An electron in a hard sphere with a magnetic field

In atomic units and without spin, H = ½(p + A)², with A = 2(−y, x, 0), in the continuum ball r < 1, with ψ = 0 at its wall. Enclose E, the lowest level with L_z = −1 and odd parity in z. Levels are counted within that sector.

Bounds are rounded outwards (lower ones and floors down, upper ones up). Gaps come from the printed numbers.

Split off U = 2(x² + y²), which is at least 0 in the ball. The rest, including 2L_z, separates, and local energies bound its first levels:
level | orbital | at least
1 | 3d | 14.60
2 | 5g | 31.47
3 | 4d | 39.35

Try f = r²(1 − r)Y(2, −1), where Y(ℓ, m) are normalized spherical harmonics with Condon–Shortley signs.
  (x² + y²)Y(2, −1) = r²[(4/7)Y(2, −1) − (2√6/21)Y(4, −1)], and ⟨r²⟩ = 28/55.
With ⟨½p²⟩ = 18, E ≤ 18 − 2 + 32/55 ≤ 16.59, and the variance is 132.8. Temple's bound E ≥ ⟨H⟩ − variance/(ρ − ⟨H⟩) needs a floor ρ under level 2 but above ⟨H⟩, and 31.47 is one.

With ρ = 31.47 as the floor for level 2, the single function f gives E ≥ 16.582 − 132.8/14.89 ≥ 7.6. Two orthogonal functions, each normalized, do better:
function | row of H | row of H² | coefficient
r²(1 − r)Y(2, −1) | 16.582, 6.724 | 407.720, 799.031 | 30
r²(1 − r)(r − 7/10)Y(2, −1) | 6.724, 46.706 | 799.031, 3859.630 | −7
That mixture has ⟨H⟩ ≈ 14388.314/949 ≈ 15.162, ⟨H²⟩ ≈ 220476.85/949 ≈ 232.325 and variance 2.44, so 15.01 ≤ E ≤ 15.17.

Lehmann's lower bound is Temple's for the best mixture. Here it and Ritz's upper bound use polynomials in r, x, y and z that vanish at the wall, and Δ ≈ 16.9 is the distance to level 2.
degree | functions | Lehmann from 31.47 | Ritz | gap/Δ | seconds, given the matrices
3 | 1 | 7.6 | 16.6 | 0.53 | 0.005
4 | 2 | 15.01 | 15.15 | 0.0083 | 0.008
5 | 4 | 15.048 | 15.117 | 0.0041 | 0.004
6 | 6 | 15.10525 | 15.10576 | 3.0e-5 | 0.008
7 | 9 | 15.10541 | 15.10572 | 1.8e-5 | 0.004
9 | 16 | 15.10569853 | 15.10569896 | 2.5e-8 | 0.008

The best function has ⟨x² + y²⟩ ≈ 0.246 (f has 0.291), and its largest weights are 0.99983 on Y(2, −1) and 1.7e-4 on Y(4, −1) (uncertified).

Scaling the applied field:
factor | steps in s | level 2's floor before | after | lower | upper
0.1 | 0 | 33.27 | 33.27 | 16.4137 | 16.4138
0.3 | 0 | 32.87 | 32.87 | 16.0538 | 16.0539
0.7 | 0 | 32.07 | 32.07 | 15.4533 | 15.4534
1 | 0 | 31.47 | 31.47 | 15.1056 | 15.1057
1.3 | 0 | 30.87 | 30.87 | 14.8435 | 14.8436